The order of the low levels of two electrons on charges 1/2, 1, 1/2 and 1/2 (line, R = 3 bohr)

Two electrons move in the continuum around fixed point charges: X(1), X(2), X(3) and X(4) lie on a line in that order, with spacing R, where R = 3. In atomic units Ĥ = h₁ + h₂ + 1/r₁₂, with h = −∇²/2 − (1/2)/r_X(1) − 1/r_X(2) − (1/2)/r_X(3) − (1/2)/r_X(4). Energies omit the Coulomb energy among the centres, (1/4)/3 + 2·(1/2)/3 + (1/4)/6 + (1/2)/6 + (1/4)/9 ≈ 0.569. The point group is C∞v, of whose rotations about the z axis only multiples of 45° are used to sort the states. Levels are numbered 1¹Σ⁺, 2¹Σ⁺, … in each sector. How much of their order can be proved?

Bounds are rounded outwards (lower ones down, upper ones up). Gaps come from the printed numbers.

The states of h below −0.155 are counted by the eigenvalues above 1 of its Birman–Schwinger kernel. Expanding that in 1540 Sturmians, with a bound on the rest, shows that eigenvalue number 28 is at most 0.978, so there are only 27: 9×σ + 5×π + 3×δ + φ. Gaussian orbitals |i⟩ approximate those, and 2×π + 4×σ more allow for correlation. Bounds on their residuals prove h ≥ Σ eᵢ|i⟩⟨i| − 0.155(1 − P), where P projects on all 35. These are the main ones used below, with their radius about the centre of charge, their mean inverse distance from each kind of centre (which shows where they sit) and their e:

orbital | √⟨r²⟩ | ⟨1/r_X(1)⟩ | ⟨1/r_X(2)⟩ | ⟨1/r_X(3)⟩ | ⟨1/r_X(4)⟩ | e
1σ | 2.05 | 0.33 | 0.99 | 0.36 | 0.17 | −0.9214
2σ | 3.38 | 0.24 | 0.34 | 0.58 | 0.35 | −0.6174
3σ | 4.65 | 0.51 | 0.36 | 0.24 | 0.24 | −0.4905
1π | 3.85 | 0.23 | 0.34 | 0.28 | 0.17 | −0.4357
4σ | 5.1 | 0.18 | 0.31 | 0.31 | 0.42 | −0.3831

Without repulsion a configuration has its bare energy, the sum of its e. A state with an electron outside P is only known to lie above −0.9214 − 0.155 = −1.0764, a ceiling on every bound from these orbitals. Bazley's projection restores part of the repulsion: by Cauchy–Schwarz, 1/r₁₂ is at least the operator that is (Q r₁₂ Q)⁻¹ on a set Q of configurations and 0 elsewhere, so that replacement lowers every level. Here Q holds all 1225 products, and the true Ĥ in the same space gives upper bounds (35 s). Each gap is relative to the level's distance below the one-electron ion at −0.921.

level | leading configuration (uncertified) | its bare energy | lower | upper | gap
1¹Σ⁺ | (1σ)² 67% | −0.9214 − 0.9214 = −1.8428 | −1.379 | −1.364 | 3.4%
1³Σ⁺ | 1σ 2σ 87% | −0.9214 − 0.6174 = −1.5388 | −1.299 | −1.294 | 1.3%
2¹Σ⁺ | 1σ 2σ 56% | −0.9214 − 0.6174 = −1.5388 | −1.253 | −1.243 | 3.1%
2³Σ⁺ | 1σ 3σ 82% | −0.9214 − 0.4905 = −1.4119 | −1.172 | −1.166 | 2.4%
3¹Σ⁺ | 1σ 3σ 56% | −0.9214 − 0.4905 = −1.4119 | −1.134 | −1.122 | 6.0%
1³Π | 1σ 1π 75% | −0.9214 − 0.4357 = −1.3571 | −1.113 | −1.110 | 1.6%
1¹Π | 1σ 1π 57% | −0.9214 − 0.4357 = −1.3571 | −1.101 | −1.096 | 2.9%
3³Σ⁺ | 1σ 4σ 76% | −0.9214 − 0.3831 = −1.3045 | −1.101 | −1.094 | 4.0%

The same calculation puts every other level at −1.077 or above, so exactly 3·1 + 1·2 + 3·3 + 1·6 = 20 states lie lower, counting each level's spin and spatial degeneracy. The proved order is 1¹Σ⁺ < 1³Σ⁺ < 2¹Σ⁺ < 2³Σ⁺ < 3¹Σ⁺ < 1³Π < {1¹Π, 3³Σ⁺}, with overlapping enclosures in braces.

Separate Temple–Lehmann bounds with correlated Gaussians narrow 1¹Σ⁺ to [−1.3671624, −1.3670985], 1³Σ⁺ to [−1.2954814, −1.2954328] and 1³Π to [−1.111056, −1.110580].

Where one configuration makes up at least half of both a triplet and a singlet of the same symmetry, the best of these enclosures test Hund's rule. The means are those of the pure configuration in each spin:

configuration | levels | ⟨r₁₂⟩ | ⟨1/r₁₂⟩ | singlet − triplet | lower level
1σ 2σ | 1³Σ⁺, 2¹Σ⁺ | 4.25, 3.70 | 0.273, 0.360 | [0.0424328, 0.0524814] | triplet
1σ 3σ | 2³Σ⁺, 3¹Σ⁺ | 4.41, 4.17 | 0.266, 0.345 | [0.032, 0.050] | triplet
1σ 1π | 1³Π, 1¹Π | 4.08, 3.70 | 0.289, 0.351 | [0.009580, 0.015056] | triplet